Bound states of a waveguide link with two leads

· · A · B · · ·
· · C · D · · ·
E F G H I J K ·
· L M N O · P →
Q R · S · · · ·
· T · U → · · ·

The lettered columns are 1, 2, 1, 2, 1, 1 and 1 wide, and the rows, from the top, 2, 2, 2, 2, 1 and 2 high. Each arrow continues its row or column to infinity. With hard walls, bound the eigenvalues λₙ of −∇² below the continuum.

Bounds are rounded outwards (lower ones down, upper ones up). Gaps and binding energies come from the printed numbers.

The leads are 2 wide, so the continuum's edge is π²/4 = 2.467401. Cutting off the leads and separating these pieces, with Neumann conditions on all sides that aren't entirely wall, can only lower any level that lies below the edge:

piece | size | hard on | levels/π²
AC, BD | 1×4 | left, right, top | too high: 1 + (1/8)² = 65/64
EFGHI | 7×2 | left | (1/14)² + 0 = 1/196; (3/14)² + 0 = 9/196; (5/14)² + 0 = 25/196; too high: (1/2)² + 0 = 1/4
J | 1×2 | bottom, top | too high: 0 + (1/2)² = 1/4
K | 1×2 | right, top | too high: (1/2)² + (1/4)² = 5/16
LMNO | 6×2 | left, right | (1/6)² + 0 = 1/36; (1/3)² + 0 = 1/9; too high: (1/2)² + 0 = 1/4
P | 1×2 | left, bottom | too high: (1/2)² + (1/4)² = 5/16
QR | 3×1 | left, right | (1/3)² + 0 = 1/9; too high: (2/3)² + 0 = 4/9
S | 2×1 | left, right | too high: (1/2)² + 0 = 1/4
T | 2×2 | left, right, bottom | too high: (1/2)² + (1/4)² = 5/16
U | 2×2 | left, bottom | (1/4)² + (1/4)² = 1/8; too high: (1/4)² + (3/4)² = 5/8

With seven values below 1/4, at most seven levels lie there. Hard walls around FGHILMNO (6×4, with 13/144 and 25/144) prove at least two.

Cut each lead off. A hard wall at the cut raises the levels. A Robin wall with the coefficient κ = √(t − ε), where t is that lead's threshold, can only lower any level that lies below the energy ε. With ε at the edge, finite elements (Lehmann–Goerisch from below, Ritz from above) bracket the count:

lead kept, in widths | Robin levels ≥ | hard levels ≤ | count | time
0 | 0.7743, 1.460, 1.989, 2.312, 2.413, 2.760 | 0.7752, 1.464, 2.165, 2.404, 2.692 | 4 to 5 | 0.8 s
1/2 | 0.7747, 1.462, 2.090, 2.354, 2.418, 2.746 | 0.7749, 1.463, 2.132, 2.400, 2.574 | 4 to 5 | 0.8 s
3/2 | 0.7747, 1.462, 2.110, 2.374, 2.424, 2.610 | 0.7749, 1.463, 2.115, 2.391, 2.462, 2.762 | 5 | 1.1 s

Putting ε at each level gives the lower bounds below, and trial tails that decay at the rate κ give the upper ones. Binding is the edge minus the upper bound.

n | κ | lower | upper | binding/edge | gap/binding
1 | 1.3 | 0.774786 | 0.774793 | 68.6% | 0.00041%
2 | 1.002 | 1.46267 | 1.46270 | 40.7% | 0.0030%
3 | 0.5954 | 2.11261 | 2.11272 | 14.4% | 0.031%
4 | 0.2905 | 2.38284 | 2.38292 | 3.42% | 0.095%
5 | 0.1858 | 2.43276 | 2.43286 | 1.40% | 0.29%

So exactly five levels lie below the edge. The maps give the trial probabilities in percent (uncertified), with the sign of ψ, or ± where both signs matter.

n = 1, with under 1% in the leads:
 ·  · <1  · <1  ·  ·
 ·  · <1  · <1  ·  ·
<1 10 13 21  3 <1 <1
 · 10 14 26  2  · <1
<1 <1  ·  1  ·  ·  ·
 · <1  · <1  ·  ·  ·

n = 2, with under 1% in the leads (rounding makes the sum 99%):
  ·   ·  <1   ·  <1   ·   ·
  ·   ·  <1   ·  <1   ·   ·
 +1 +21  +4 −14  −8  −1  <1
  · +21  +4 −19  −4   ·  <1
 <1  +1   ·  −1   ·   ·   ·
  ·  <1   ·  <1   ·   ·   ·

n = 3, with 5% in the leads:
  ·   ·  <1   ·  <1   ·   ·
  ·   ·  <1   ·  <1   ·   ·
 <1  −4  −5 −15  −8  −3  <1
  ·  +4  +5 +23  ±1   ·  <1
 <1  +1   · +12   ·   ·   ·
  ·  <1   · +14   ·   ·   ·

n = 4, with 14% in the leads:
  ·   ·  <1   ·  <1   ·   ·
  ·   ·  <1   ·  <1   ·   ·
 <1  −6  −9  ±4  +3  +2  <1
  · +23  ±2  ±1  +1   ·  <1
 <1 +14   ·  −2   ·   ·   ·
  ·  +6   · −13   ·   ·   ·

n = 5, with 28% in the leads:
  ·   ·  <1   ·  <1   ·   ·
  ·   ·  <1   ·  <1   ·   ·
 <1  +4  −2  ±6 +14  +7  +1
  ·  +7  −3  −7  +1   ·  <1
 <1  +3   ·  +1   ·   ·   ·
  ·  +1   · +15   ·   ·   ·